Energy bounds for the spin-1 Heisenberg chain with bonds from the substitution A → AAB, B → BBA

An infinite chain has spins Sₙ of length 1 (ħ = 1). A bond of type A adds 0.5 Sₙ·Sₙ₊₁ to H, and one of type B adds Sₙ·Sₙ₊₁. The letters are those of the infinite word that A → AAB, B → BBA generates. Bound the ground-state energy per site, e.

Bounds are rounded outwards (lower ones down, upper ones up). Gaps come from the printed bounds.

The word begins AABAABBBAAABAABBBABBABBA. The letter counts transform by [[2, 1], [1, 2]], with leading eigenvalue 3, so A and B have frequencies 1/2 and 1/2. Counting longer words in the substituted ones gives theirs likewise. Share each term equally among the windows of three spins that hold it. H is the sum of the windows' operators, so e is at least the mean of their lowest levels.

bonds | frequency | operator | lowest level
AA | 1/4 | 0.25 S₁·S₂ + 0.25 S₂·S₃ | −0.75
AB | 1/4 | 0.25 S₁·S₂ + 0.5 S₂·S₃ | −(2 + √7)/4 ≈ −1.16144
BA | 1/4 | 0.5 S₁·S₂ + 0.25 S₂·S₃ | −(2 + √7)/4 ≈ −1.16144
BB | 1/4 | 0.5 S₁·S₂ + 0.5 S₂·S₃ | −1.5

So e ≥ −1.1433.

On four spins equal shares give −1.1731. Shares may depend on the word, if they still add up along the chain. These optimized and rounded ones do better:

bonds | frequency | operator | lowest level
AAA | 1/12 | 0.1 S₁·S₂ + 0.3 S₂·S₃ + 0.1 S₃·S₄ | −0.7585
AAB | 1/6 | 0.1 S₁·S₂ + 0.25 S₂·S₃ + 0.15 S₃·S₄ | −0.75
ABA | 1/12 | 0.15 S₁·S₂ + 0.7 S₂·S₃ + 0.15 S₃·S₄ | −1.5713
ABB | 1/6 | 0.15 S₁·S₂ + 0.55 S₂·S₃ + 0.3 S₃·S₄ | −1.5042
BAA | 1/6 | 0.15 S₁·S₂ + 0.25 S₂·S₃ + 0.1 S₃·S₄ | −0.75
BAB | 1/12 | 0.15 S₁·S₂ + 0.2 S₂·S₃ + 0.15 S₃·S₄ | −0.7585
BBA | 1/6 | 0.3 S₁·S₂ + 0.55 S₂·S₃ + 0.15 S₃·S₄ | −1.5042
BBB | 1/12 | 0.3 S₁·S₂ + 0.4 S₂·S₃ + 0.3 S₃·S₄ | −1.5170

So e ≥ −1.1352.

From above, cut the chain into blocks in symmetrized ground states, so that cut bonds average to zero. For example, open blocks have ground energies −1.000 for A, −2.000 for B, −2.323 for AAA, −3.229 for AAB, −3.000 for ABA, −3.792 for ABB, −4.175 for BAB and −4.646 for BBB. Optimized cuts give e ≤ −0.777 for blocks of up to 2 spins, −0.930 for 4, −0.975 for 6, −0.997 for 8 and −1.009 for 10. With up to six, the main blocks are BAABA (17% of the spins), BBABB (17%) and BBAA (14%). After 6 substitutions A and B become blocks of 729 and 729 spins that tile the chain with the frequencies of A and B. On them, matrix-product states of bond dimension 16 have energies of at most −772.37 and −772.31, so the mean energy over the mean length gives e ≤ −1.059.

In the optimized lower bounds below, each window may pass to the next any operator on their common spins, which can beat the shares printed above. A gap is the distance to −1.059, as a fraction of |e| ≈ 1.059.

spins | words | equal shares | gap | optimized | gap | time
3 | 4 | −1.1433 | 8.0% | −1.1433 | 8.0% | 0.1 s
4 | 8 | −1.1731 | 11% | −1.134 | 7.1% | 0.4 s
5 | 12 | −1.109 | 4.7% | −1.087 | 2.6% | 2 s
6 | 16 | −1.119 | 5.7% | −1.082 | 2.2% | 14 s

Hence −1.082 ≤ e ≤ −1.059. The lower bound comes from the optimized windows of six spins in this table, by a separate certificate that is not printed.